Conditions for an energy difference from 2-RDM bounds: the valence electrons of the As atom

The As atom. We keep 5 electrons in 7 localized ROHF/def2-SVP orbitals of the doublet, and freeze the other 28. Filled in the mean field: 1 = s(As), 2 = px(As). Half filled: 3 = py(As). Empty: 4 = pz(As), 5 = outer px(As), 6 = outer dxy(As), 7 = outer sd(As). Outer orbitals lie beyond the valence shells.

H = Σ h_pq E_pq + ½ Σ (pq|rs)(E_pq E_rs − δ_qr E_ps), where E_pq = a_p†a_q + b_p†b_q, and a and b annihilate up and down electrons. Our bounds are for this finite model, defined by these rounded integrals, with h_pq = h_qp, (pq|rs) = (qp|rs) = (rs|pq) and all others zero. All energies are in millihartree.
h11 = −2217, h22 = −1714, h33 = −1726, h44 = −1718, h55 = −1033, h66 = −1195, h77 = −1172, h17 = 152, h25 = 299
(11|11) = 448, (11|22) = 394, (11|33) = 398, (11|44) = 395, (11|55) = 368, (11|66) = 415, (11|77) = 380, (22|22) = 386, (22|33) = 344, (22|44) = 343, (22|55) = 354, (22|66) = 385, (22|77) = 346, (33|33) = 392, (33|44) = 345, (33|55) = 321, (33|66) = 388, (33|77) = 359, (44|44) = 389, (44|55) = 320, (44|66) = 352, (44|77) = 333, (55|55) = 339, (55|66) = 352, (55|77) = 323, (66|66) = 424, (66|77) = 364, (77|77) = 353
(12|12) = 85, (13|13) = 86, (14|14) = 84, (15|15) = 34, (16|16) = 41, (17|17) = 40, (23|23) = 22, (24|24) = 22, (25|25) = 61, (26|26) = 65, (27|27) = 41, (34|34) = 23, (35|35) = 9, (36|36) = 66, (37|37) = 52, (45|45) = 9, (46|46) = 10, (47|47) = 17, (56|56) = 16, (57|57) = 21, (67|67) = 11
(11|17) = −49, (11|25) = −98, (22|17) = −14, (22|25) = −76, (33|17) = −61, (33|25) = −69, (44|17) = −26, (44|25) = −68, (55|17) = −18, (55|25) = −69, (66|17) = −42, (66|25) = −80, (77|17) = −41, (77|25) = −59
(12|15) = −40, (12|27) = 43, (12|36) = −65, (12|57) = 24, (13|26) = −65, (13|37) = −57, (13|56) = 20, (14|47) = 17, (15|27) = −8, (15|36) = 27, (15|57) = −1, (16|23) = −30, (16|35) = 9, (16|67) = −6, (17|25) = 21, (23|35) = −5, (23|67) = 3, (24|45) = −5, (26|37) = 32, (26|56) = −17, (27|36) = −25, (27|57) = 19, (35|67) = −5, (36|57) = −23, (37|56) = −16

Let Δ be the energy of the lowest singlet with 6 electrons less that of the lowest doublet with 5, which is the energy of attaching an electron within these orbitals. The difference of two lower bounds only estimates Δ. A rigorous window takes each lower bound against the other state's upper bound, so its width is the sum of the two gaps. Which conditions narrow it? The variational 2-RDM (two-electron reduced density matrix) lower bound, or bootstrap, is a semidefinite program. Its unknowns are the one- and two-body moments (expectation values), and it minimizes ⟨H⟩ under conditions that the true state meets. The moments that it finds, the minimizer, need not be those of any state. They can be taken real, and averaged over spin rotations and the changes of orbitals' signs that leave H unchanged. For an open shell, averaging over rotations makes the program smaller but the bound weaker. We start with the sum rules ⟨N⟩ = 5, ⟨E_pq N⟩ = 5⟨E_pq⟩ and ⟨S²⟩ = ¾ for the doublet, or ⟨N⟩ = 6, ⟨E_pq N⟩ = 6⟨E_pq⟩ and ⟨S²⟩ = 0 for the singlet, and with ⟨O†O⟩ ≥ 0 for every O that removes two electrons (the P condition), adds two (Q) or moves one (G). At each step we try further conditions, going on to larger ones, up to a limit, if none gains much. We shortlist them by their results, and from that list keep for both states the cheapest that narrows the window at least nine tenths as much as the best. Where a cost differs between the states we give the larger.

For orbital 1, say, α1 = a1†a1, β1 = b1†b1, α1′ = 1 − α1, n1 = E11, m1 = 2 − n1, q1 = n1 − 1, S1 is its spin, and z1, s1 and d1 project on zero, single and double occupation. Numbers are computed in floating point unless they are called proved. Proved bounds are rounded outwards. Unproved energies and gains can be off by 1 in their last digit, as we round them so that they add up. Working uses the printed numbers, an expectation value given without working uses the unrounded moments, and a 0 may be a small number rounded.

The upper bounds come from trial states. Their main configurations are given as the number of electrons in each orbital, with their weights rounded down.
With 5 electrons, the lowest doublet eigenvector is at −6020.441, with 2021000 50.1%, 2201000 47.6%, 1111010 1.7%, 0121100 0.06%, 2001200 0.06%, 1101101 0.04%.
With 6 electrons, the lowest singlet eigenvector is at −5992.475, with 2211000 96.3%, 2111100 1.5%, 1211001 0.80%, 1121010 0.37%, 2101011 0.21%, 2011020 0.17%.
They put Δ at 27.966.

Step 1. P, Q and G leave gaps of 18.416 and 13.598. So the difference of the two lower bounds has an error of +4.818, and the window on Δ has width 32.014.

We look at the doublet. We show a few of the moments, rounded, in units of 10⁻³. We mostly pick ones that differ a lot from the trial state's, or that a test below depends on.
moment | meaning | trial state | minimizer
d6 | outer dxy(As) doubly occupied | 1 | 10
s2 | px(As) singly occupied | 19 | 292
s3 | py(As) singly occupied | 18 | 410
s4 | pz(As) singly occupied | 1000 | 655
S2·S6 | spin correlation of px(As) and outer dxy(As) | −9 | −12
E71 | an electron from s(As) to outer sd(As) | −3 | −4
E41² | a pair from s(As) to pz(As) | 0 | −107
Against the trial state, the minimizer changes the terms of H that move no electrons by +15.37. Among the others, it saves most on moving an electron from s(As) to outer sd(As) (−17.90), then a pair from s(As) to pz(As) (−9.01), then two electrons from px(As) and py(As) to outer dxy(As) and outer sd(As) (−5.82).

To find the numbered tests, we scan thousands of simple inequalities at the minimizer, and pick a few that it breaks, favouring short ones with a large estimated gain. For contrast, we sometimes add one that it meets.

(1) The spin of px(As) can couple to outer dxy(As) only while that holds one electron, and S2·S6 is −¾ in a singlet and ¼ in a triplet. So S2·S6 ≥ −¾ s6.
⟨¾ s6 + S2·S6⟩ = ¾(4) + (−12) = −9, which is impossible. The trial state gives 4.4. Mixing in 9/13.4 ≈ 67% of the trial state would repair it, so alone it can close at most that much of the gap.

(2) The spin of outer dxy(As) can't pair fully with px(As) and py(As) at once. They have spin j ≤ 1, and its product with a spin ½ is at least −(j + 1)/2. So S6·(S2 + S3) ≥ −s6.
⟨s6 + S2·S6 + S3·S6⟩ = 4 + (−12) + (−11) = −19, which is impossible. The trial state gives 0.2.

We look at the singlet.
moment | meaning | trial state | minimizer
d7 | outer sd(As) doubly occupied | 2 | 7
s4 | pz(As) singly occupied | 1000 | 371
S3·S4 | spin correlation of py(As) and pz(As) | −738 | −236
S3·S7 | spin correlation of py(As) and outer sd(As) | −6 | −9
E43² | a pair from py(As) to pz(As) | 0 | −503
Against the trial state, the minimizer changes the terms of H that move no electrons by +26.43. Among the others, it saves most on moving a pair from py(As) to pz(As) (−11.56), then a pair from s(As) to pz(As) (−5.25), then two electrons from s(As) and px(As) to py(As) and outer dxy(As) (−5.05).

(3) An odd number of electrons in py(As) leaves a net spin. With Y = q3 and T = S3 + 2 S7, Y + 2Tz is odd, so its square is at least 1, and averaging over rotations gives 3Y² + 4T² ≥ 3.
⟨Y²⟩ = ⟨1 − s3⟩ = 1000 − 376 = 624
⟨T²⟩ = ⟨¾ s3 + 3 s7 + 4 S3·S7⟩ = ¾(376) + 3(6) + 4(−9) = 264
⟨3Y² + 4T² − 3⟩ = 3(624) + 4(264) − 3000 = −72, which is impossible. The trial state gives 40. So alone it can close at most 72/112 ≈ 64% of the gap.

Erdahl's T1 condition is ⟨O†O + OO†⟩ ≥ 0 for any sum O of products of three annihilators. The three-body terms cancel. T2 is like T1, but for products of a creator followed by two annihilators. Braces limit O to some orbitals. Three sets in braces give the orbitals for each of O's three factors. Doublet or quartet limits O to that spin. We can ask that a few orbitals have a positive reduced density matrix, with only the electron numbers and spins that the other orbitals can complete. Its higher moments are new unknowns, shared with any other condition on those orbitals.
A condition's cost is its number of Lagrange multipliers: one for an equation or inequality, and r(r + 1)/2 for each spin block with r rows, which makes 3724 for P, Q and G. Its gain is the rise in the bound when we add it and solve again.
To search for good orbitals for a type of condition, we estimate the gains of many choices for one state, solve with up to three of the most promising, and list the best for that state. Other candidates may just take the orbitals of a numbered test. In all we solve with 19 conditions, and list 11.
condition | cost | doublet's gain | singlet's gain | error | width
(2) alone | 1 | 1.606 | 0.598 | +3.810 | 29.810
(1) alone | 1 | 0.577 | 0.209 | +4.450 | 31.228
(3) alone | 1 | 0.445 | 0.315 | +4.688 | 31.254
density matrix of {3,7} | 15 | 0.445 | 0.315 | +4.688 | 31.254
(1) for every choice of orbitals | 42 | 2.483 | 0.546 | +2.881 | 28.985
density matrix of {2,3,6} | 105 | 1.643 | 0.654 | +3.829 | 29.717
doublet T1 on {2,3}{1,6,7}{1,6,7} | 171 | 1.682 | 0.755 | +3.891 | 29.577
T2 on {1,6}†{2,3}{1,6,7} | 378 | 5.344 | 1.610 | +1.084 | 25.060
T2 on {1,3,6} | 423 | 2.248 | 0.267 | +2.837 | 29.499
T2 on {1,3,7} | 423 | 2.453 | 1.081 | +3.446 | 28.480
T1 on {3,6}{1,4,7}{1,2,4,7} | 543 | 1.998 | 1.309 | +4.129 | 28.707
We keep T2 on {1,6}†{2,3}{1,6,7}, and the gaps become 13.072 and 11.988.

Step 2. The doublet has the larger gap. The unit is now 10⁻⁴.
moment | meaning | trial state | minimizer
d7 | outer sd(As) doubly occupied | 5 | 70
s3 | py(As) singly occupied | 179 | 4446
s4 | pz(As) singly occupied | 10000 | 6309
E71 | an electron from s(As) to outer sd(As) | −32 | −37
E76² | a pair from outer dxy(As) to outer sd(As) | 13 | 84

The negative eigenvalues of the whole T1 matrix, over spin orbitals, add up to −3114 in those units, with most weight on products of the orbitals 234 (73%), 117 (4%), 137 (3%) and 334 (2%). Those of T2 add up to −10927, led by 2†24 (18%), 3†24 (7%), 2†34 (6%) and 4†23 (5%).

(4) An orbital that is empty or doubly occupied acts as a spin ½ (Anderson's pseudospin), which adding a pair flips. W = ¼[(n6 − 1)(n7 − 1) + (E67² + E76²)] is a product of the pseudospins of outer dxy(As) and outer sd(As). It is ¼ or −¾ if neither is singly occupied, and otherwise 0. So W ≤ ¼(1 − s6).
⟨¼(1 − s6) − W⟩ = ⟨¼ n7 + ½ d6 − ¼ n6n7 − ½ E76²⟩ = ¼(157) + ½(30) − ¼(95) − ½(84) = −11.5, which is impossible. The trial state gives 2.9.

(5) W = 2 S3·S7 + S2·S7 vanishes unless outer sd(As) has an unpaired electron. If only orbital 3 has one too, W ≥ −3/2, and if only 2 has, W ≥ −¾. If both have, W is ¾ in the quartet and −¾ ± ½√3 in the doublets. So, rounding down, W ≥ −(13/8) s7.
⟨(13/8) s7 + 2 S3·S7 + S2·S7⟩ = (13/8)(18) + 2(−83) + (−72) ≈ −209, which is impossible. The trial state gives 14.5.

T2′ extends T2 by letting each of its two squares add its own single annihilators, on any of the same orbitals, to O.
We solve with 21 conditions, and list 11.
condition | cost | doublet's gain | singlet's gain | error | width
(5) alone | 1 | 0.947 | 0.425 | +0.562 | 23.688
(4) for every choice of orbitals | 42 | 0.098 | 0.000 | +0.986 | 24.962
T2′ on {1,7}†{3}{7} | 58 | 0.843 | 0.255 | +0.496 | 23.962
density matrix of {2,3,7} | 105 | 1.002 | 0.433 | +0.515 | 23.625
T1 on {1,4,6,7} | 220 | 0.608 | 0.237 | +0.713 | 24.215
T2 on {1,4,7} | 423 | 0.750 | 0.739 | +1.073 | 23.571
T1 on {3,7}{1,4,5}{1,2,4,5} | 543 | 0.866 | 0.003 | +0.221 | 24.191
T2 on {6,7}†{6,7}{2,3,4,5} | 664 | 1.635 | 0.732 | +0.181 | 22.693
T1 on {1,4,5,6,7} | 875 | 0.735 | 0.308 | +0.657 | 24.017
T1 on {1,4,5}{3,6,7}{1,2,4,5} | 1206 | 0.901 | 0.341 | +0.524 | 23.818
T2′ on {1,6,7}†{2,3}{1,6,7} | 1252 | 3.605 | 2.521 | 0.000 | 18.934
We keep T2′ on {1,6,7}†{2,3}{1,6,7}, and the gaps become 9.467 and 9.467.

Step 3. The doublet has the larger gap.
moment | meaning | trial state | minimizer
d7 | outer sd(As) doubly occupied | 5 | 32
s3 | py(As) singly occupied | 179 | 4058
s4 | pz(As) singly occupied | 10000 | 5258
S2·S4 | spin correlation of px(As) and pz(As) | −4 | 1061
E71 | an electron from s(As) to outer sd(As) | −32 | −44

(6) W = 3 S3·S7 + 2 S4·S7 vanishes unless outer sd(As) has an unpaired electron. If only orbital 3 has one too, W ≥ −9/4, and if only 4 has, W ≥ −3/2. If both have, W is 5/4 in the quartet and −5/4 ± ½√7 in the doublets. So, rounding down, W ≥ −(21/8) s7.
⟨(21/8) s7 + 3 S3·S7 + 2 S4·S7⟩ = (21/8)(54) + 3(−32) + 2(−72) ≈ −98, which is impossible. The trial state gives 19.4.

(7) The spin of pz(As) can couple to px(As) only while that holds one electron. So S2·S4 ≤ ¼ s2.
⟨¼ s2 − S2·S4⟩ = ¼(1563) − 1061 ≈ −670, which is impossible. The trial state gives 51.

We solve with 27 conditions, and list 11. From a long list like this one we also drop some at random, but never the best of all for that state.
condition | cost | doublet's gain | singlet's gain | error | width
(7) for every choice of orbitals | 42 | 0.063 | 0.000 | −0.063 | 18.871
density matrix of {3,4,7} | 105 | 0.170 | 0.071 | −0.099 | 18.693
(6) for every choice of orbitals | 210 | 0.240 | 0.000 | −0.240 | 18.694
T2′ on {1,4,7}†{6}{1,4,7} | 396 | 0.596 | 0.482 | −0.114 | 17.856
density matrix of {1,4,6,7} | 902 | 2.033 | 1.694 | −0.339 | 15.207
doublet T1 on {1,4,7}{2,5,6}{1,3,4,7} | 1035 | 0.555 | 1.070 | +0.515 | 17.309
T2 on {1,4,6,7}†{4,6}{1,6,7} | 1200 | 0.904 | 0.727 | −0.177 | 17.303
T2′ on {1,4,6,7}†{1,4,7}{1,4,6,7} | 2646 | 1.153 | 0.917 | −0.236 | 16.864
T1 on {1,2,3,4,5,6} | 2695 | 0.583 | 0.349 | −0.234 | 18.002
all of T1 | 6958 | 1.975 | 1.702 | −0.273 | 15.257
quartet T2 on {1,3,4,5,6,7}†{1,3,4,5,6,7}{2,3,4,5,6,7} | 8001 | 1.902 | 3.080 | +1.178 | 13.952
We keep quartet T2 on {1,3,4,5,6,7}†{1,3,4,5,6,7}{2,3,4,5,6,7}, and the gaps become 7.565 and 6.387. The window is narrower, but the two errors cancel less well than before.

Step 4. The doublet has the larger gap.
moment | meaning | trial state | minimizer
s3 | py(As) singly occupied | 179 | 5039
s4 | pz(As) singly occupied | 10000 | 5400
q2q4 | excess electrons in px(As) times excess electrons in pz(As) | 0 | −4151
S4·S6 | spin correlation of pz(As) and outer dxy(As) | 1 | −86
E71 | an electron from s(As) to outer sd(As) | −32 | −42

(8) Let T = S4 + S5 + S6, the spin of pz(As), outer px(As) and outer dxy(As), and X = s4 − s5 − s6. If just 4 is singly occupied, X = 1 and a spin is left over, so T² ≥ ¾. Otherwise X ≤ 0. So T² ≥ ¾X.
⟨T² − ¾X⟩ = ⟨(3/2) s5 + (3/2) s6 + 2 S4·S5 + 2 S4·S6 + 2 S5·S6⟩ = (3/2)(24) + (3/2)(148) + 2(−15) + 2(−86) + 2(−2) = 52, so it holds. The trial state gives 290.

(9) An odd number of electrons in px(As), py(As) and pz(As) leaves a net spin. With Y = q2 + q3 + q4 and T = S2 − S3 − S4, Y + 2Tz is odd, so 3Y² + 4T² ≥ 3.
⟨Y²⟩ = ⟨3 − s2 − s3 − s4 + 2 q2q3 + 2 q2q4 + 2 q3q4⟩ = 30000 − 1482 − 5039 − 5400 + 2(−4323) + 2(−4151) + 2(−542) = 47
⟨T²⟩ = ⟨¾ s2 + ¾ s3 + ¾ s4 − 2 S2·S3 − 2 S2·S4 + 2 S3·S4⟩ = ¾(1482) + ¾(5039) + ¾(5400) − 2(555) − 2(849) + 2(−1832) ≈ 2469
⟨3Y² + 4T² − 3⟩ = 3(47) + 4(2469) − 30000 = −19983, which is impossible. The trial state gives 888.

(10) This tests the amplitude for moving an electron from s(As) to outer sd(As) with the T2 operators u = b4†b1a6, v = a1†a4a6 and w = a4†a6a7, writing (u,v) for ⟨u†v + vu†⟩.
(u,u) = ⟨β1β4′α6 + β1′β4α6′⟩ = ⟨¼ m1 + ¼ n6 + ¼ m1q4 − ¼ m1n6 − ¼ q4n6 − ⅓ S1·S4 − ⅓ S1·S6 + ⅓ S4·S6⟩ = ¼(282) + ¼(198) + ¼(−12) − ¼(255) − ¼(54) − ⅓(14) − ⅓(32) + ⅓(−86) = −4.25, which is already impossible
(v,v) = ⟨α1′α4α6 + α1α4′α6′⟩ = ⟨½ − ¼ m1 − ½ q4 − ¼ n6 + ¼ m1q4 + ¼ m1n6 + ¼ q4n6 − ⅓ S1·S4 − ⅓ S1·S6 + ⅓ S4·S6⟩ = 5000 − ¼(282) − ½(−1855) − ¼(198) + ¼(−12) + ¼(255) + ¼(54) − ⅓(14) − ⅓(32) + ⅓(−86) ≈ 5838
(w,w) = ⟨α4′α6α7 + α4α6′α7′⟩ = ⟨½ + ½ q4 − ¼ n6 − ¼ n7 − ¼ q4n6 − ¼ q4n7 + ¼ n6n7 − ⅓ S4·S6 − ⅓ S4·S7 + ⅓ S6·S7⟩ = 5000 + ½(−1855) − ¼(198) − ¼(116) − ¼(54) − ¼(26) + ¼(55) − ⅓(−86) − ⅓(−35) + ⅓(1) ≈ 4028
(u,v) = ⟨a4†b4†b1a1⟩ = ⟨½ E41²⟩ = ½(−481) = −240.5
(u,w) = ⟨−a7†b4†b1a4⟩ = ⟨−⅙ E71 − ⅙ E71q4 − ⅓ E41E74⟩ = −⅙(−42) − ⅙(−41) − ⅓(−796) ≈ 279
(v,w) = 0
For O = 18u + v − w, (O,O) = 324(−4.25) + 5838 + 4028 + 36(−240.5) − 36(279) − 2(0) = −10213, which is impossible. The trial state gives 18896.

We solve with 11 conditions, and list 8.
condition | cost | doublet's gain | singlet's gain | error | width
(8) alone | 1 | 0.000 | 0.000 | +1.178 | 13.952
(9) alone | 1 | 0.116 | 0.000 | +1.062 | 13.836
density matrix of {2,3,4} | 105 | 0.247 | 0.005 | +0.936 | 13.700
density matrix of {1,4,6,7} | 902 | 1.381 | 0.671 | +0.468 | 11.900
T2′ on {1,4,6,7}†{4,6}{1,4,7} | 1588 | 0.632 | 0.316 | +0.862 | 13.004
T1 on {1,2,3,4,5,6} | 2695 | 0.362 | 0.018 | +0.834 | 13.572
all of T1 | 6958 | 1.373 | 0.395 | +0.200 | 12.184
T2 on {1,2,3,6,7} | 9150 | 1.674 | 1.324 | +0.828 | 10.954
We keep T2 on {1,2,3,6,7}, and the gaps become 5.891 and 5.063.

Step 5. The doublet has the larger gap.
moment | meaning | trial state | minimizer
s3 | py(As) singly occupied | 179 | 4506
s4 | pz(As) singly occupied | 10000 | 6678
m1n7 | holes in s(As) times electrons in outer sd(As) | 28 | 158
E71 | an electron from s(As) to outer sd(As) | −32 | −68
E41E74 | electrons from s(As) to pz(As) and from pz(As) to outer sd(As) | −255 | −817

(11) An odd number of electrons in s(As), pz(As), outer dxy(As) and outer sd(As) leaves a net spin. With Y = m1 + q4 − n6 − n7 and T = S1 − S4 − S6 − S7, Y + 2Tz is odd, so 3Y² + 4T² ≥ 3.
⟨Y²⟩ = ⟨1 + m1 + n6 + n7 + 2 z1 − s4 + 2 d6 + 2 d7 + 2 m1q4 − 2 m1n6 − 2 m1n7 − 2 q4n6 − 2 q4n7 + 2 n6n7⟩ = 3054
⟨T²⟩ = ⟨¾ s1 + ¾ s4 + ¾ s6 + ¾ s7 − 2 S1·S4 − 2 S1·S6 − 2 S1·S7 + 2 S4·S6 + 2 S4·S7 + 2 S6·S7⟩ = 4935
⟨3Y² + 4T² − 3⟩ = 3(3054) + 4(4935) − 30000 = −1098, which is impossible. The trial state gives 854. So alone it can close at most 1098/1952 ≈ 56% of the gap.

(12) This tests the amplitude for moving an electron from s(As) to outer sd(As) with the T2 operators u = E41a6, v = E46a1 and w = E47a6.
(u,u) = ⟨½ m1 + ½ n6 + ½ m1q4 − ½ m1n6 − ½ q4n6 − 2 S1·S4⟩ = 40
(v,v) = ⟨½ m1 + ½ n6 + ½ m1q4 − ½ m1n6 − ½ q4n6 − 2 S4·S6⟩ = 252
(w,w) = ⟨1 + q4 − ½ n6 − ½ n7 − ½ q4n6 − ½ q4n7 + ½ n6n7 − 2 S4·S7⟩ = 8699
(u,v) = ⟨−¼ m1 − ¼ n6 − ¼ m1q4 + ¼ m1n6 + ¼ q4n6 + S1·S4 − S1·S6 + S4·S6⟩ = −149
(u,w) = ⟨½ E71n6 + E41E74⟩ = −813
(v,w) = ⟨−½ E41E74 + ½ E61E76⟩ = 408
For O = 12u + 6v + w, (O,O) = 144(40) + 36(252) + 8699 + 144(−149) + 24(−813) + 12(408) = −12541, which is impossible. The trial state gives 9942.

condition | cost | doublet's gain | singlet's gain | error | width
(11) alone | 1 | 0.224 | 0.000 | +0.604 | 10.730
T2 on {4}†{6}{1,7} | 13 | 0.402 | 0.055 | +0.481 | 10.497
doublet T1 on {2,4}{3,4}{3,4} | 21 | 0.180 | 0.000 | +0.648 | 10.774
T2 on {4,6}†{1,4,6}{4,6,7} | 484 | 0.499 | 0.122 | +0.451 | 10.333
T2′ on {4,6}†{1,4,6}{4,6,7} | 744 | 0.499 | 0.122 | +0.451 | 10.333
density matrix of {1,4,6,7} | 902 | 1.065 | 0.422 | +0.185 | 9.467
all of T1 | 6958 | 1.148 | 0.236 | −0.084 | 9.570
We keep the density matrix of {1,4,6,7}, and the gaps become 4.826 and 4.641.

Step 6. The doublet has the larger gap.
moment | meaning | trial state | minimizer
s3 | py(As) singly occupied | 179 | 4630
q2q4 | excess electrons in px(As) times excess electrons in pz(As) | 0 | −3098
S3·S4 | spin correlation of py(As) and pz(As) | −4 | −1475
E71 | an electron from s(As) to outer sd(As) | −32 | −56
E42² | a pair from px(As) to pz(As) | 0 | −2884

(13) W = ¼[(n2 − 1)(n4 − 1) + (E24² + E42²)] is a product of the pseudospins of px(As) and pz(As). It is ¼ or −¾ if neither is singly occupied, and otherwise 0. So W ≥ −¾(1 − s4).
⟨¾(1 − s4) + W⟩ = ⟨¾ − ¾ s4 + ¼ q2q4 + ½ E42²⟩ = 7500 − ¾(7487) + ¼(−3098) + ½(−2884) ≈ −332, which is impossible. The trial state gives 0.

We solve with 8 conditions, and list 6.
condition | cost | doublet's gain | singlet's gain | error | width
density matrix of {2,4} | 15 | 0.050 | 0.000 | +0.135 | 9.417
(13) for every choice of orbitals | 42 | 0.016 | 0.000 | +0.169 | 9.451
T2 on {1,2,5,7} | 2380 | 0.109 | 0.037 | +0.113 | 9.321
all of T1 | 6958 | 0.707 | 0.166 | −0.356 | 8.594
T2′ on {1,2,5,6,7}†{1,2,3}{1,5,6,7} | 9668 | 0.232 | 0.422 | +0.375 | 8.813
T2 on {2,5,6,7}†{1,5,6,7}{1,2,3,5,6,7} | 9852 | 0.087 | 0.134 | +0.232 | 9.246
We keep all of T1, and the gaps become 4.119 and 4.475. The window is narrower, but the two errors cancel less well than before.

For comparison, P, Q and G would leave 13.609 and 9.030 with all of T1 at a cost of 6958, or 0.665 and 0.306 with all of T2′ at a cost of 74781.

For the member of the multiplet with Sz = S, which S₊ annihilates, instead of the average over rotations, P, Q and G alone would cost 10675 and leave an energy gap of 11.555 for the doublet.

For the conditions that we kept, the Lagrange multipliers write H as a constant plus terms with nonnegative expectation values (a sum-of-squares certificate, too long to print). Rounding them and the trial states, checking in exact arithmetic and rounding the result outwards proves −6024.561 ≤ E(doublet) ≤ −6020.440 and −5996.951 ≤ E(singlet) ≤ −5992.474.
So 23.489 ≤ Δ ≤ 32.087.